Uncertainty principles compared for a Coulomb-plus-quadratic potential in five dimensions

(a) A particle in five dimensions has H = −∇² + V with V = r² − 1/r (ħ²/2m = 1). E₀ is its lowest energy. Find which inequalities for the kinetic energy T bound E₀, and how well.
(b) As in (a), with V = r² − 4/r.
(c) As in (a), with V = r² − 6/r.

Bounds are rounded outwards (lower ones down, upper ones up). Gaps and percentages come from the rounded numbers as printed.

(a) The ground state has no node, so work among radial states. Here ∇²ψ = ψ″ + 4ψ′/r, with weight r⁴.

The radial field r^q has divergence (q + 4)r^(q − 1), so Cauchy–Schwarz gives 4T⟨r^(2q)⟩ ≥ (q + 4)²⟨r^(q − 1)⟩². The power means ⟨r^k⟩^(1/k) grow with k.

Hardy, q = −1. T ≥ (9/4)⟨1/r²⟩, so H ≥ U = r² − 1/r + 9/(4r²), and
  r²(U − 43/20) = r⁴ − 43r²/20 − r + 9/4 = (r² − 13/10)² + (9/20)(r − 10/9)² + 1/225 ≥ 0
gives E₀ ≥ 43/20 = 2.15.

Coulomb, q = 0. With s = 1/⟨1/r⟩, T ≥ 4/s², while ⟨r²⟩ ≥ s² and ⟨1/r⟩ = 1/s. So ⟨H⟩ ≥ F = s² − 1/s + 4/s², and
  s²(F − 131/40) = s⁴ − 131s²/40 − s + 4 = (s² − 11/6)² + (9/23)(s − 23/18)² + s²/2760 ≥ 0
gives E₀ ≥ 131/40 = 3.275.

Heisenberg, q = 1. With s = √⟨r²⟩, T ≥ 25/(4s²). But ⟨1/r⟩ ≥ 1/s points the wrong way for −1/r, so the minimum of s² − 1/s + 25/(4s²), about 4.357, is not shown to be a bound. Numerically it lies above E₀.

Sharing T. A share α holds off the attraction, as αT − ⟨1/r⟩ ≥ −1/(16α) by q = 0, and the rest uses q = 1, with s = √⟨r²⟩ and T ≥ 25/(4s²). The best share is near 0.15. For α = 3/20 the rest is at least F = s² + 85/(16s²), and
  s²(F − 23/5) = s⁴ − 23s²/5 + 85/16 = (s² − 23/10)² + 9/400 ≥ 0
gives E₀ ≥ −5/12 + 23/5 = 251/60 > 4.183.

Upper bound. The mean energy of any trial state is at least E₀. The state ψ = e^(−a²r²/2) has ⟨rⁿ⁺²⟩/⟨rⁿ⟩ = (n + 5)/(2a²) and ⟨r⟩ = 8/(3√π·a), and kinetic energy 5a²/2. So ⟨H⟩ = 5a²/2 + 5/(2a²) − 4a/(3√π), which has a minimum near a = 1.04, and a = 21/20 gives E₀ ≤ 441/160 + 1000/441 − 7/(5√π) < 4.234.

So 4.183 ≤ E₀ ≤ 4.234, a gap of 1.9% of the kinetic energy (2.71). Numerically (uncertified) E₀ ≈ 4.2292. On the same scale the lower bounds 2.150, 3.275 and 4.183 miss it by 77%, 35% and 1.7%, and the upper by 0.18%.

(b) Hardy, q = −1. T ≥ (9/4)⟨1/r²⟩, so H ≥ U = r² − 4/r + 9/(4r²), and
  r²(U + 7/8) = r⁴ + 7r²/8 − 4r + 9/4 = r(r − 5/6)²(r + 5/3) + (71/24)(r − 557/639)² + 305/138024 ≥ 0
gives E₀ ≥ −7/8 = −0.875.

Coulomb, q = 0. With s = 1/⟨1/r⟩, T ≥ 4/s², while ⟨r²⟩ ≥ s² and ⟨1/r⟩ = 1/s. So ⟨H⟩ ≥ F = s² − 4/s + 4/s², and
  s²(F − 13/15) = s⁴ − 13s²/15 − 4s + 4 = (s² − 4/3)² + (9/5)(s − 10/9)² ≥ 0
gives E₀ ≥ 13/15 > 0.866.

Heisenberg, q = 1. With s = √⟨r²⟩, T ≥ 25/(4s²). But ⟨1/r⟩ ≥ 1/s points the wrong way for −4/r, so the minimum of s² − 4/s + 25/(4s²), about 2.287, is not shown to be a bound. Numerically it lies above E₀.

Sharing T. A share α holds off the attraction, as αT − 4⟨1/r⟩ ≥ −1/α by q = 0, and the rest uses q = 1, with s = √⟨r²⟩ and T ≥ 25/(4s²). The best share is near 0.53. For α = 1/2 the rest is at least F = s² + 25/(8s²), and
  s²(F − 53/15) = s⁴ − 53s²/15 + 25/8 = (s² − 53/30)² + 7/1800 ≥ 0
gives E₀ ≥ −2 + 53/15 = 23/15 > 1.533.

Upper bound. The state ψ = e^(−a²r²/2) has ⟨rⁿ⁺²⟩/⟨rⁿ⟩ = (n + 5)/(2a²) and ⟨r⟩ = 8/(3√π·a), and kinetic energy 5a²/2. So ⟨H⟩ = 5a²/2 + 5/(2a²) − 16a/(3√π), which has a minimum near a = 1.19, and a = 5/4 gives E₀ ≤ 125/32 + 8/5 − 20/(3√π) < 1.745.

So 1.533 ≤ E₀ ≤ 1.745, a gap of 5.8% of the kinetic energy (3.63). Numerically (uncertified) E₀ ≈ 1.6533. On the same scale the lower bounds −0.875, 0.866 and 1.533 miss it by 70%, 22% and 3.3%, and the upper by 2.5%.

(c) Hardy, q = −1. T ≥ (9/4)⟨1/r²⟩, so H ≥ U = r² − 6/r + 9/(4r²), and
  r²(U + 7/2) = r⁴ + 7r²/2 − 6r + 9/4 = (r − 2/3)²(r² + 4r/3 + 55/18) + (16/9)(r − 17/24)² ≥ 0
gives E₀ ≥ −7/2 = −3.5.

Coulomb, q = 0. With s = 1/⟨1/r⟩, T ≥ 4/s², while ⟨r²⟩ ≥ s² and ⟨1/r⟩ = 1/s. So ⟨H⟩ ≥ F = s² − 6/s + 4/s², and
  s²(F + 1) = s⁴ + s² − 6s + 4 = (s − 1)²(s² + 2s + 4) ≥ 0
gives E₀ ≥ −1.

Heisenberg, q = 1. With s = √⟨r²⟩, T ≥ 25/(4s²). But ⟨1/r⟩ ≥ 1/s points the wrong way for −6/r, so the minimum of s² − 6/s + 25/(4s²), about 0.7623, is not shown to be a bound. Numerically it lies above E₀.

Sharing T. A share α holds off the attraction, as αT − 6⟨1/r⟩ ≥ −9/(4α) by q = 0, and the rest uses q = 1, with s = √⟨r²⟩ and T ≥ 25/(4s²). The best share is near 0.70. For α = 2/3 the rest is at least F = s² + 25/(12s²), and
  s²(F − 23/8) = s⁴ − 23s²/8 + 25/12 = (s² − 23/16)² + 13/768 ≥ 0
gives E₀ ≥ −27/8 + 23/8 = −1/2 = −0.5.

Upper bound. The state ψ = e^(−ar) has ⟨rⁿ⁺¹⟩/⟨rⁿ⟩ = (n + 5)/(2a), and kinetic energy a². So ⟨H⟩ = a² + 15/(2a²) − 3a, which has a minimum near a = 2.20, and a = 7/3 gives E₀ ≤ 49/9 + 135/98 − 7 = −157/882 < −0.178.

A more flexible state does better. Take ψ = (1 + 4r)φ with φ = e^(−3r), so that ψ′/φ = 1 − 12r. Averaging over the normalized φ², ⟨rⁿ⁺¹⟩/⟨rⁿ⟩ = (n + 5)/6, so ⟨1/r⟩ = 3/2, ⟨r⟩ = 5/6, ⟨r²⟩ = 5/6, ⟨r³⟩ = 35/36 and ⟨r⁴⟩ = 35/27. Then
  norm = ⟨16r² + 8r + 1⟩ = 40/3 + 20/3 + 1 = 21
  kinetic = ⟨144r² − 24r + 1⟩ = 120 − 20 + 1 = 101
  potential = ⟨16r⁴ + 8r³ + r² − 96r − 48 − 6/r⟩ = 560/27 + 70/9 + 5/6 − 80 − 48 − 9 = −5813/54
and E₀ ≤ (101 − 5813/54)/21 = −359/1134 < −0.316.

So −0.500 ≤ E₀ ≤ −0.316, a gap of 4.0% of the kinetic energy (4.62). Numerically (uncertified) E₀ ≈ −0.3424. On the same scale the lower bounds −3.500, −1.000 and −0.500 miss it by 68%, 14% and 3.4%, and the upper bounds −0.178 and −0.316 by 3.6% and 0.57%.